The saturation field of a spin-½ Heisenberg strip with three sites, one triangle and two squares per cell

Each cell n ∈ ℤ has spins aₙ, bₙ and cₙ of length ½ (ħ = 1), and

H = H₀ − h Sᶻ_total, with H₀ = Σₙ [aₙ·bₙ + aₙ·cₙ − 1.5 (aₙ·bₙ₊₁ + cₙ·aₙ₊₂) + bₙ·aₙ₊₁ + bₙ·cₙ₊₁].

Bracket h_sat, the least h at which the polarized state is a ground state.

Bounds are rounded outwards (lower ones down, upper ones up), but values after ≈ are rounded to the nearest.

The polarized state has ⟨H₀⟩ = 4 × 1/4 − 2 × 1.5 × 1/4 = 0.25 per cell. A magnon (one spin lowered by a step) of momentum k costs an eigenvalue of h + T, where the Hermitian matrix T has

T_aa = 0, T_bb = −0.75, T_cc = −0.25, T_ab = 0.5 − 0.75 e^(ik) + 0.5 e^(−ik), T_ac = 0.5 − 0.75 e^(−2ik), T_bc = 0.5 e^(ik).

With u = cos k, det(h + T) = h³ − h² + 3u²h + 0.25uh − 3.4375h + 4.5u⁴ − 1.5u³ − 7.5u² + 1.3125u + 3.1875. This is h(h² − h − 0.1875) at k = 0 and h³ − h² − 0.6875h + 0.375 at k = π. Over all k, the largest root in h occurs at k ≈ 0.659π. Below it a magnon lowers the energy, so h_sat ≥ h₁ ≈ 2.089186.

For each spin let ν = ½ − Sᶻ and β = S⁺. Then, summing the quadratic form over sites, H = const + β†(h + T)β + V, with

V = Σₙ [ν(aₙ)ν(bₙ) + ν(aₙ)ν(cₙ) − 1.5 [ν(aₙ)ν(bₙ₊₁) + ν(cₙ)ν(aₙ₊₂)] + ν(bₙ)ν(aₙ₊₁) + ν(bₙ)ν(cₙ₊₁)].

Magnons attract through ν(aₙ)ν(bₙ₊₁) and ν(cₙ)ν(aₙ₊₂), so h₁ might not suffice.

From above, H is the sum of the translates of

K = (1/2) (a₁·b₁ + a₂·b₂ + a₁·c₁ + a₂·c₂ + b₁·a₂ + b₂·a₃) − (3/2) (a₁·b₂ + c₁·a₃) + b₁·c₂ − h[(1/3) (aᶻ₁ + aᶻ₂ + aᶻ₃) + (1/2) (bᶻ₁ + bᶻ₂ + cᶻ₁ + cᶻ₂)],

whose polarized state lies below all its states with 1, 2, 3 and 4 magnons beyond h ≈ 2.902, 2.324, 1.898 and 1.479 respectively (no larger number needs more than the highest of these), so h_sat ≤ 2.902. Adding to K the best terms that cancel between translates gives 2.08919.

So 2.08918 ≤ h_sat ≤ 2.08919, which is within 0.00001 of h₁. The upper bound comes from K with the best terms added, by a separate certificate that is not printed.

With coupling g on aₙ·bₙ₊₁ + cₙ·aₙ₊₂:

g | h₁ | reached at | best upper bound on a₁…c₃
−0.375 | 2.1553 | k ≈ 0.561π | 2.1559
−0.75 | 2.1180 | k ≈ 0.630π | 2.1181
−2.25 | 2.0741 | k ≈ 0.669π | 2.0742
−3 | 2.0642 | k ≈ 0.673π | 2.0642
−4.5 | 2.0516 | k ≈ 0.678π | 2.0516